Bounds on the magnetization curve of the spin-1/2 Heisenberg antiferromagnet on a 1/4-depleted triangular lattice, J = (1/3, 1, 1/4, 1)

Spins 1/2 sit on an infinite triangular lattice with 1/4 of its sites removed. Its 2D cell has six sites (A1, A2, B1, B2, C1, C2), and C1(1,0) is C1 shifted by (1,0) cells. Each cell's 13 bonds form four symmetry classes:
class 1, J₁ = 1/3: A1–A2 (making dimers)
class 2, J₂ = 1: B1–C1(1,0), B1–C2, B2–C1, B2–C2(0,−1) (making chains)
class 3, J₃ = 1/4: A1–B1, A1–B2, A2–B1, A2–B2 (making squares)
class 4, J₄ = 1: A1–C1, A1–C2, A2–C1(1,0), A2–C2(0,−1) (making chains)
H = Σ J Sᵢ·Sⱼ − h Σ Sᶻᵢ counts each bond once, with ħ = 1. Bound the ground-state energy per site e at every h ≥ 0, and the field h* at which all spins become polarized.

Decimal bounds and ranges are rounded outwards (lower ends down, upper ends up), the cone's coefficient of sin²θ up and its highest h down. Gaps and the trial energy's size come from the rounded bounds.

Let c₁, c₂, c₃, c₄ be the mean of ⟨S·S⟩ over each class, and m that of ⟨Sᶻ⟩, which by site letter is m = (1/3)m(A) + (1/3)m(B) + (1/3)m(C). Then e = (1/18)c₁ + (2/3)c₂ + (1/6)c₃ + (2/3)c₄ − hm. A piece with total spin T has Tᶻ ≤ T, so any rising line under its levels, plotted against T, is an operator inequality in Tᶻ. Averaged over the piece's symmetry copies, it holds for these means in any state. S₁, S₂, … are a piece's spins as listed, and a sum of spins shares its letter with its quantum number.

The bond A1–A2 has levels −3/4, 1/4 at T = 0, 1, so c₁ ≥ max[−3/4, 2m(A) − 3/4].
The bond B1–C1(1,0) likewise gives c₂ ≥ max[−3/4, m(B) + m(C) − 3/4].
The bond A1–B1 likewise gives c₃ ≥ max[−3/4, m(A) + m(B) − 3/4].
The bond A1–C1 likewise gives c₄ ≥ max[−3/4, m(A) + m(C) − 3/4].
(a) On the triangle {A1, B2, C1}, T = S₁+S₂+S₃ gives S₁·S₂ + S₁·S₃ + S₂·S₃ = (1/2)T(T+1) − 9/8. Its lowest level for each T is −3/4, 3/4 at T = 1/2, 3/2, and Tᶻ averages to m(A) + m(B) + m(C). So
  c₂ + c₃ + c₄ ≥ max[−3/4, (3/2)m(A) + (3/2)m(B) + (3/2)m(C) − 3/2].
(b) On the four-arm star {C1, A1, B2, A2(−1,0), B1(−1,0)}, K = S₂+S₃+S₄+S₅ and T = S₁+K give S₁·K = (1/2)T(T+1) − (1/2)K(K+1) − 3/8. Its lowest level for each T is −1, −3/2, 1 at T = 1/2, 3/2, 5/2, and Tᶻ averages to 2m(A) + 2m(B) + m(C). So
  2c₂ + 2c₄ ≥ max[−3/2, 5m(A) + 5m(B) + (5/2)m(C) − 21/4].
(c) On the triangle {B1, A1, A2}, K = S₂+S₃ and T = S₁+K give −2S₁·K + S₂·S₃ = −T(T+1) + (3/2)K(K+1). Its lowest level for each T is −3/4, −3/4 at T = 1/2, 3/2, and Tᶻ averages to 2m(A) + m(B). So
  c₁ − 4c₃ ≥ −3/4.
(d) On the bow tie {C1, A1, B2, A2(−1,0), B1(−1,0)}, K = S₂+S₃, L = S₄+S₅, M = K+L and T = S₁+M give 2S₁·M + S₄·S₅ + S₂·S₃ = T(T+1) − M(M+1) + (1/2)L(L+1) + (1/2)K(K+1) − 9/4. Its lowest level for each T is −5/2, −5/2, 5/2 at T = 1/2, 3/2, 5/2, and Tᶻ averages to 2m(A) + 2m(B) + m(C). So
  4c₂ + 2c₃ + 4c₄ ≥ max[−5/2, 10m(A) + 10m(B) + 5m(C) − 10].

Minimizing e under these, with c₁ ≤ 1/4, c₂ ≤ 1/4, c₃ ≤ 1/4, c₄ ≤ 1/4, |m(A)| ≤ 1/2, |m(B)| ≤ 1/2 and |m(C)| ≤ 1/2, gives a broken line:
h | optimal c₁, c₂, c₃, c₄ | optimal m(A), m(B), m(C) | e ≥
0 to 1/2 | −3/4, −1/6, 0, −11/24 | 0, 7/24, 7/24 | −11/24 − (7/36)h
1/2 to 3 | 1/4, −7/12, 1/4, −1/6 | 1/2, 1/12, 1/12 | −4/9 − (2/9)h
above 3 | 1/4, 1/4, 1/4, 1/4 | 1/2, 1/2, 1/2 | 7/18 − (1/2)h
As e is concave in h, and its slope is at least −1/2, only the corners need proof, each by a positive combination of the inequalities:
  h = 0: e = (1/72)c₁ + (1/24)(c₁ − 4c₃) + (1/3)(2c₂ + c₃ + 2c₄) ≥ −1/96 − 1/32 − 5/12 = −11/24
  h = 1/2: e = (1/18)(2c₂ + 2c₃ + 2c₄ − 3m(A) − 3m(B) − 3m(C)) + (1/18)(c₁ − 4c₃) + (5/18)(2c₂ + c₃ + 2c₄) ≥ −1/6 − 1/24 − 25/72 = −5/9
  h = 3: e = (5/18)(−c₃) + (1/3)(2c₂ + 2c₃ + 2c₄ − 3m(A) − 3m(B) − 3m(C)) + (1/18)(c₁ − 4c₃) ≥ −5/72 − 1 − 1/24 = −10/9

Trial states give upper bounds. In the cone state the spins have azimuth 0° at A1, 60° at A2, 30° at B1, 30° at B2, 195° at C1, 195° at C2, advancing by 30° and 330° per cell along the axes, and one polar angle θ. So e ≤ −0.2789 sin²θ + (7/18) cos²θ − (1/2)h cos θ, which is least at cos θ ≈ 0.3744 h, up to 1.
State 1 has C1 and C2 down and the rest up: c₁ = 1/4, c₂ = −1/4, c₃ = 1/4, c₄ = −1/4 and m = 1/6, so e ≤ −5/18 − (1/6)h.
State 2 has all spins up: c₁ = 1/4, c₂ = 1/4, c₃ = 1/4, c₄ = 1/4 and m = 1/2, so e ≤ 7/18 − (1/2)h.

The pieces are added one at a time below. Gaps are relative to 0.278, the size of the trial energy at h = 0. The last column is what the inequalities allow once e is at most the trial energy, before that is rounded.
h | e ≥ from bonds | with (a) | with (b) | with (c) | with (d) | e ≤ | gap | m over its saturated value
0 | −1.167 | −0.667 | −0.542 | −0.542 | −0.459 | −0.278 (cone) | 65% | ≤ 0.56
0.5 | −1.167 | −0.750 | −0.625 | −0.625 | −0.556 | −0.361 (state 1) | 70% | ≤ 0.60
1 | −1.167 | −0.834 | −0.719 | −0.709 | −0.667 | −0.444 (state 1) | 80% | ≤ 0.67
1.5 | −1.195 | −0.917 | −0.825 | −0.792 | −0.778 | −0.527 (state 1) | 90% | 0.09 to 0.78
2 | −1.278 | −1.000 | −0.936 | −0.889 | −0.889 | −0.653 (cone) | 85% | 0.19 to 0.92
2.5 | −1.362 | −1.084 | −1.047 | −1.000 | −1.000 | −0.863 (cone) | 49% | 0.32 to 0.99

Above h = 3 the lower bound equals the polarized state's energy, so h* ≤ 3. The cone is lower than that state up to h = 2.671. Small tilts εu, with u = −1, −1, −1, −1, 2, 2 on A1, A2, B1, B2, C1, C2, do better. As Σ(uᵢ − uⱼ)² is 0, 36, 0 and 36 by class, they change a cell's energy by ε²/2 times hΣSᵢuᵢ² − ΣJSᵢSⱼ(uᵢ − uⱼ)² = 6h − 18, which is negative for h < 3. So h* = 3 exactly.